The best order of 7 unequal parallel dipoles in a linear harmonic trap

7 classical particles move on the x axis: 5 of kind A (moment q = 3, trap energy 1.5x²) and 2 of kind B (moment q = 4, trap energy 2x² − 0.4x). A pair at distance r adds qq′/r³. Find the order in the ground state, and enclose its energy E₀.

Bounds, including the cost of other orders, are rounded outwards (lower ones down, upper ones up), and the closest rival's energy down and its slack up. Percentages come from the printed bounds.

In a fixed order each pair energy is convex in x′ − x, so it lies above its tangent at trial positions, a constant force 3qq′/r⁴. The particles then decouple. With G the net force on one from the others and the linear term, minimizing kx²/2 − Gx, where k = q, gives E ≥ E_trial − Σ (kx − G)²/(2k) for that whole order. Take AAABBAA at −3.675, −2.391, −1.244, −0.068, 1.179, 2.405, 3.69. For each later particle, a row gives the distance, the pair energy and the force on that particle.
A₁ | 1.284, 4.2516, 9.934 | 2.431, 0.6265, 0.773 | 3.607, 0.2557, 0.213 | 4.854, 0.1049, 0.065 | 6.08, 0.04, 0.02 | 7.365, 0.0225, 0.009
A₂ | 1.147, 5.9642, 15.599 | 2.323, 0.9573, 1.236 | 3.57, 0.2637, 0.222 | 4.796, 0.0816, 0.051 | 6.081, 0.04, 0.02
A₃ | 1.176, 7.3784, 18.822 | 2.423, 0.8436, 1.044 | 3.649, 0.1852, 0.152 | 4.934, 0.0749, 0.046
B₄ | 1.247, 8.2513, 19.851 | 2.473, 0.7934, 0.963 | 3.758, 0.2261, 0.18
B₅ | 1.226, 6.5119, 15.935 | 2.511, 0.758, 0.906
A₆ | 1.285, 4.2416, 9.903
particle | G | kx | slack
A₁ | −11.014 | −11.025 | 2.0×10⁻⁵
A₂ | −7.194 | −7.173 | 7.4×10⁻⁵
A₃ | −3.692 | −3.732 | 0.00027
B₄ | −0.323 | −0.272 | 0.00033
B₅ | 4.741 | 4.716 | 7.8×10⁻⁵
A₆ | 7.218 | 7.215 | 1.5×10⁻⁶
A₇ | 11.064 | 11.07 | 6.0×10⁻⁶
The rows' pair energies sum to 5.3012 + 7.3068 + 8.4821 + 9.2708 + 7.2699 + 4.2416, and the trap adds 62.6002. The minimum for AAABBAA is therefore in [104.4718, 104.4727].

trial for AAABBAA | lower | upper | gap/E₀
equal spacing 1.2 from −3.6, matched to the equilibrium | 90 | 105 | 14%
equilibrium rounded to 0.1 | 78 | 105 | 26%
equilibrium rounded to 0.01 | 104.34 | 104.48 | 0.13%
equilibrium rounded to 0.001 | 104.47183 | 104.47261 | 0.00075%

The closest rival, AAAABBA, taken at −3.715, −2.436, −1.295, −0.202, 0.961, 2.252, 3.63, has the unbalanced forces −0.022, 0.019, 0.021, −0.01, −0.02, 0.011, 0.004, so it can't go below its energy less its slack, 104.855 − 0.001 = 104.854. Certifying all 21 orders at their equilibria, in interval arithmetic, took 0.05 s. The table has the lowest 14 and the highest two.
rank | order | spacings | E, at least
1 | AAABBAA | 1.28, 1.15, 1.18, 1.25, 1.23, 1.28 | 104.47259
2 | AAAABBA | 1.28, 1.14, 1.09, 1.16, 1.29, 1.38 | 104.855
3 | AAABABA | 1.28, 1.15, 1.17, 1.16, 1.21, 1.37 | 104.975
4 | AABABAA | 1.29, 1.23, 1.16, 1.17, 1.22, 1.28 | 105.180
5 | AABBAAA | 1.29, 1.23, 1.25, 1.17, 1.14, 1.28 | 105.299
6 | AABAABA | 1.29, 1.23, 1.16, 1.09, 1.20, 1.37 | 105.75
7 | AAAABAB | 1.28, 1.14, 1.09, 1.16, 1.20, 1.32 | 106.12
8 | AAABAAB | 1.28, 1.14, 1.17, 1.16, 1.12, 1.31 | 106.31
9 | AAAAABB | 1.28, 1.14, 1.09, 1.08, 1.19, 1.41 | 106.58
10 | ABAABAA | 1.38, 1.20, 1.08, 1.16, 1.22, 1.28 | 106.61
11 | ABABAAA | 1.38, 1.20, 1.16, 1.16, 1.14, 1.28 | 106.66
12 | AABAAAB | 1.29, 1.23, 1.16, 1.08, 1.12, 1.31 | 107.11
13 | ABAAABA | 1.38, 1.20, 1.08, 1.08, 1.20, 1.37 | 107.21
14 | ABBAAAA | 1.39, 1.29, 1.15, 1.09, 1.14, 1.28 | 107.36
20 | BBAAAAA | 1.40, 1.18, 1.07, 1.08, 1.13, 1.27 | 110.86
21 | BAAAAAB | 1.30, 1.11, 1.07, 1.08, 1.12, 1.31 | 110.90
The first equilibrium's energy is at most 104.47260. So 104.47259 ≤ E₀ ≤ 104.47260, and the ground state is AAABBAA. Any other order costs at least 0.38 more, about 0.36% of E₀.